The fourth D level of three bosons on a centre of charge 10, by projecting the repulsion

Three identical spinless bosons of unit mass and charge −1 move around a fixed charge Z = 10. In the continuum and in atomic units, H = Σᵢ(pᵢ²/2 − 10/rᵢ) + Σᵢ<ⱼ 1/rᵢⱼ. The sector D has L = 2 and even parity, with multiplets at E₁ ≤ E₂ ≤ …. Enclose E₄.

Bounds and ranges are rounded outwards (lower ends down, upper ends up), with levels without repulsion and the blocks' levels rounded down. The shares kept and each step's gap come from the printed numbers.

Without repulsion the orbitals lie at −50/n², and D begins with 1s²3d at −105.556; 1s²4d at −103.125; 1s²5d at −102; 1s²6d at −101.389; 1s²7d at −101.021. So E₄ ≥ −101.389. As Z → ∞ the fourth level becomes 1s²6d. The hydrogenic Slater integrals of 1s²6d, in units of Z, are F⁰ = 5/8 for 1s²; F⁰ = 0.02776, G² = 2.212×10⁻⁴ for 1s6d.

For a projector P on pair functions, Cauchy–Schwarz gives 1/r₁₂ ≥ P(P r₁₂ P)⁻¹P (Bazley). With a single function this replaces ⟨1/r₁₂⟩ by 1/⟨r₁₂⟩. At Z = 10 the three pairs of 1s²6d D are:
pair | number | ⟨1/r₁₂⟩ | ⟨r₁₂⟩ | share kept
1s² S | 1 | F⁰ = 6.250 | 0.2188 | 73%
1s6d D | 2 | F⁰ + G²/5 = 0.2780 | 5.103 | 70%
Summed over pairs, that keeps 4.96 of a repulsion of 6.81.

Let P cover all pairs from 1s, 3d–6d, so that a boson outside this set feels no repulsion. Lower all omitted orbitals of each l to the first of them, written for instance ≥7d (Fox). This comparison Hamiltonian splits into blocks. The inner block, with all three in the set, has 74 states, starting at −99.051, −97.475, −96.741 and −96.306. The others have infinitely degenerate levels. Here are the lowest few, one for each symmetry of the core, which is named by its largest component:
1s² S + ≥7d: −95.429 − 50/49 ≥ −96.450
1s + ≥2p, ≥2p: −50.000 − 50/4 − 50/4 ≥ −75.000
The first undercuts −96.306, so E₄ ≥ −96.450.

Next we add hydrogenic shells or compact orbitals r^(l+j) exp(−20r), j = 0, 1, …, whose one-boson levels are also replaced by lower bounds. Compact (1,1) means one s and one p in all. At each step E₄ lies above the lesser of the two block columns, and below full CI in the same orbitals, all verified in interval arithmetic. Gaps are relative to 6.605, the best CI energy's rise above −101.389, and times leave out the integrals and the other moves.
step | added | states | inner block's fourth level | lowest other block | CI | gap | seconds | other moves tried, and their gaps
1 | 1s, 3d–6d | 74 | −96.306 | S + ≥7d at −96.450 | −94.223 | 34% | 0.08 | –
2 | compact (1,1) | 102 | −95.261 | S + ≥7d at −95.405 | −94.289 | 17% | 0.03 | 7d: 26%
3 | 7d | 172 | −95.293 | S + ≥8d at −95.166 | −94.687 | 9.2% | 0.04 | compact (2,2,1): 12%
4 | compact (2,2,1) | 346 | −95.030 | S + ≥8d at −94.903 | −94.753 | 4.2% | 0.1 | 8d: 9.1%
5 | compact (3,3,2,1) | 719 | −94.956 | S + ≥8d at −94.830 | −94.773 | 2.8% | 0.1 | 8d: 4.1%; 4f: 4.2%
6 | compact (5,4,3,2) | 1454 | −94.923 | S + ≥8d at −94.797 | −94.778 | 2.2% | 0.2 | 8d: 2.7%; 4f: 2.8%
7 | compact (7,6,5,4,3) | 5254 | −94.886 | S + ≥8d at −94.764 | −94.781 | 1.6% | 0.5 | 8d: 2.1%; 4f: 2.2%
8 | 8d | 5979 | −94.884 | S + ≥9d at −94.600 | −94.784 | 1.5% | 0.6 | 4f: 1.6%
Step 3 moves the limiting block's ≥7d to ≥8d, worth 50(1/49 − 1/64) = 0.239, and the bound, now set by the inner block, gains 0.112. Thus −94.884 ≤ E₄ ≤ −94.784, from step 8.

These diagnostics are uncertified, and use unrounded values. The last CI state's repulsion of 6.37 comes mainly from the pair symmetries below. The fourth column is the share that the projection misses in each step's own CI state. The last is how far the fourth inner level, whichever state that then is, falls if this symmetry's repulsion is dropped.
symmetry | pairs | repulsion | missed at steps 1–8 | fall
S | 1.00 | 5.94 | 27%, 6.5%, 6.5%, 3.2%, 2.3%, 1.8%, 1.3%, 1.3% | 6.02
D | 2.00 | 0.430 | 32%, 32%, 5.0%, 4.3%, 3.3%, 2.3%, 0.99%, 0.87% | 0.486
In all 0.078 is missed, 95% of it in S pairs, against a last gap of 0.100. Traces aside, the CI state (in brackets, the inner block's) has 2.000 (2.000) s and 1.000 (1.000) d bosons, and in unscreened orbitals it includes 51% (34%) 1s²7d, 36% (52%) 1s²6d, 9.0% (9.7%) 1s²5d and 2.3% (2.2%) 1s²4d.

The D continuum starts at the lowest S level of two bosons, which a separate calculation puts in [−93.91, −93.90]. So E₄ is bound by 0.87 to 0.99. Step 8's other eigenvalues put E₁ in [−97.560, −97.453], E₂ in [−96.001, −95.894] and E₃ in [−95.278, −95.174]. With the inner block's next level in place of its fourth, the lower bound on E₅ first clears −94.784 at step 7, with −94.764, and reaches −94.645 at step 8, which proves E₅ − E₄ ≥ 0.139.

Beyond first order, Δ = E₄ + (73/72)Z² − 0.68061Z lies in [−0.302, −0.201]. Projection and CI at other charges give:
Z = 6 (1s, 3d–9d + 25 compact): E₄ in [−32.670, −32.627], Δ in [−0.254, −0.210]
Z = 18 (1s, 3d–10d + 25 compact): E₄ in [−316.651, −316.437], Δ in [−0.402, −0.187]